Order of two Bloch levels at M in a tetragonal lattice with space group P4₁

A particle in the infinite continuum has H = −∇² + V, with

V = 0.4 C₁ − 0.4 C₂
C₁ = sin x sin z − sin y cos z
C₂ = sin(x + y) sin z + sin(x − y) cos z

The coordinates are the phases bᵢ·r of the cell's reciprocal basis, so ∇² = ∂x² + ∂y² + 0.75∂z², with energies in units of ħ²b₁²/2m. Reciprocal vectors G = (h, j, l) have integer entries, and |G|² = h² + j² + 0.75l².

At Bloch vector k = (1/2, 1/2, 0), sector A is even under (x, y, z) → (−y, x, z + π/2). Sector B is odd under (−y, x, z + π/2). Bound their lowest levels, E_A and E_B, and Δ = E_B − E_A.

Bounds are rounded outwards (lower ones down, upper ones up), and each term in a sum's upper bound is rounded up. Percentages and bounds on Δ come from the printed numbers.

Term by term V ≥ −(0.4×2 + 0.4×2) = −1.6, and subdividing the cell proves V ≥ v = −0.932.

Sector A has symmetrized waves of kinetic energy 0.5, 1.25, 1.25, …, of which seven are needed.

function | kinetic energy t | mean square
f₁ = cos(x/2) cos(y/2) | 0.5 | 1/4
f₂ = sin(x/2 + y/2) sin z + sin(x/2 − y/2) cos z | 1.25 | 1/2
f₃ = sin(x/2 + y/2) cos z − sin(x/2 − y/2) sin z | 1.25 | 1/2
f₄ = sin(3x/2 + y/2) sin z + sin(x/2 − 3y/2) cos z | 3.25 | 1/2
f₅ = sin(3x/2 − y/2) sin z − sin(x/2 + 3y/2) cos z | 3.25 | 1/2
f₆ = sin(3x/2 − y/2) cos z + sin(x/2 + 3y/2) sin z | 3.25 | 1/2
f₇ = sin(3x/2 + 3y/2) sin z + sin(3x/2 − 3y/2) cos z | 5.25 | 1/2

C₁f₁ = (1/4) f₂ − (1/4) f₃ + (1/4) f₄ + (1/4) f₅
C₂f₁ = (1/4) f₂ + (1/4) f₄ + (1/4) f₆ + (1/4) f₇
Vf₁ = −0.1 f₃ + 0.1 f₅ − 0.1 f₆ − 0.1 f₇

So f₁ has energy θ = 0.5, and squared couplings (after normalization) w₃ = 0.1²×2 = 0.02, w₅ = 0.1²×2 = 0.02, w₆ = 0.1²×2 = 0.02 and w₇ = 0.1²×2 = 0.02. W = V − v is nonnegative with mean 0.932 in f₁, so Cauchy–Schwarz gives W ≥ |Wf₁⟩⟨Wf₁|/⟨f₁, Wf₁⟩ (Aronszajn). This rank-one term lifts the lowest level of −∇² + v from −0.432 to at least E, for any E between that and the next level, 0.318, at which Σ w/(t + v − E) ≤ 0.932²/(E + 0.432) − 0.932. At E = 0.25 the left side is 0.02/0.068 + 0.04/2.068 + 0.02/4.068 ≤ 0.295 + 0.020 + 0.005 = 0.320 and the right is at least 0.341, so E_A ≥ 0.25. V averages 0 in f₃, so f₁ + u f₃ has energy (0.5 − 0.4 u + 2.5 u²)/(1 + 2 u²), and u = 0.13 gives E_A ≤ 0.48.

Sector B starts at t = 0.5, 1.25, 1.25, …, of which seven are needed.

function | t | mean square
g₁ = sin(x/2) sin(y/2) | 0.5 | 1/4
g₂ = sin(x/2 + y/2) sin z − sin(x/2 − y/2) cos z | 1.25 | 1/2
g₃ = sin(x/2 + y/2) cos z + sin(x/2 − y/2) sin z | 1.25 | 1/2
g₄ = sin(3x/2 + y/2) sin z − sin(x/2 − 3y/2) cos z | 3.25 | 1/2
g₅ = sin(3x/2 − y/2) sin z + sin(x/2 + 3y/2) cos z | 3.25 | 1/2
g₆ = sin(3x/2 − y/2) cos z − sin(x/2 + 3y/2) sin z | 3.25 | 1/2
g₇ = sin(3x/2 + 3y/2) sin z − sin(3x/2 − 3y/2) cos z | 5.25 | 1/2

C₁g₁ = (1/4) g₂ − (1/4) g₃ − (1/4) g₄ + (1/4) g₅
C₂g₁ = −(1/4) g₂ + (1/4) g₄ − (1/4) g₆ − (1/4) g₇
Vg₁ = 0.2 g₂ − 0.1 g₃ − 0.2 g₄ + 0.1 g₅ + 0.1 g₆ + 0.1 g₇

Here θ = 0.5, and w₂ = 0.2²×2 = 0.08, w₃ = 0.1²×2 = 0.02, w₄ = 0.2²×2 = 0.08, w₅ = 0.1²×2 = 0.02, w₆ = 0.1²×2 = 0.02 and w₇ = 0.1²×2 = 0.02. Now W has mean 0.932, and E = 0.13 lies between −0.432 and 0.318. The sum is 0.1/0.188 + 0.12/2.188 + 0.02/4.188 ≤ 0.532 + 0.055 + 0.005 = 0.592, against 0.932²/0.562 − 0.932 ≥ 0.613, so E_B ≥ 0.13. V averages 0 in g₂, so g₁ + u g₂ has energy (0.5 + 0.8 u + 2.5 u²)/(1 + 2 u²), and u = −0.24 gives E_B ≤ 0.41.

So far −0.35 ≤ Δ ≤ 0.16, which leaves the order open. Now let P project on a sector's n functions of least kinetic energy, listed above or not. Ritz's upper bound ignores the rest. Schur's lower bound keeps the couplings to them, but lowers V to −0.932 among them. Aronszajn's lowers W = V + 0.932 ≥ 0 to WP(PWP)⁻¹PW, and also bounds the second level, which Temple's inequality needs.

sector | n | Ritz (upper) | Schur | Aronszajn | Temple | (upper − best lower)/splitting | time
A | 1 | 0.50 | 0.23 | 0.25 | no bound | 219% | 4 ms
A | 3 | 0.475 | 0.444 | 0.445 | 0.368 | 26% | 4 ms
A | 9 | 0.4590 | 0.4525 | 0.4527 | 0.4251 | 5.5% | 5 ms
A | 20 | 0.453930 | 0.453841 | 0.453843 | 0.453038 | 0.076% | 6 ms
A | 44 | 0.453863 | 0.453850 | 0.453850 | 0.453682 | 0.011% | 9 ms
A | 107 | 0.45385133 | 0.45385131 | 0.45385131 | 0.45385123 | 1.8×10⁻⁵% | 25 ms
B | 1 | 0.50 | 0.05 | 0.13 | no bound | 324% | 4 ms
B | 3 | 0.385 | 0.320 | 0.325 | 0.214 | 53% | 4 ms
B | 9 | 0.3467 | 0.3381 | 0.3385 | 0.3076 | 7.2% | 5 ms
B | 20 | 0.34011 | 0.33962 | 0.33963 | 0.33639 | 0.42% | 5 ms
B | 44 | 0.339708 | 0.339681 | 0.339682 | 0.339399 | 0.023% | 10 ms
B | 107 | 0.33968381 | 0.33968379 | 0.33968379 | 0.33968355 | 1.8×10⁻⁵% | 25 ms

Hence −0.11416754 ≤ Δ ≤ −0.11416750, and B is lower. Among all the levels at this k (uncertified), E_A is band 4 and E_B is band 1.

First-order perturbation theory gives Δ = 0, missing the splitting. Second order gives 0.5 − 0.02/0.75 − 0.04/2.75 − 0.02/4.75 ≈ 0.45458 for A, which is provably too high, by about 0.64% of |Δ|. For B it gives 0.5 − 0.1/0.75 − 0.12/2.75 − 0.02/4.75 ≈ 0.31882, which is provably too low, by about 18% of |Δ|.

Against E_A ≈ 0.45385, at n = 9 the Ritz value, 0.45898, is 0.00513 too high and the Schur bound, 0.45259, is 0.00126 too low. The omitted part of the state has mean kinetic energy 5.0 and mean potential −0.07 (uncertified), where the bound assumes −0.932. Giving every omitted function the least of their kinetic energies, 3.5, makes the Schur bound 0.44777, which multiplies its error by 4.8. Using the floor −1.6 instead makes the Schur bound 0.45105, which multiplies its error by 2.2.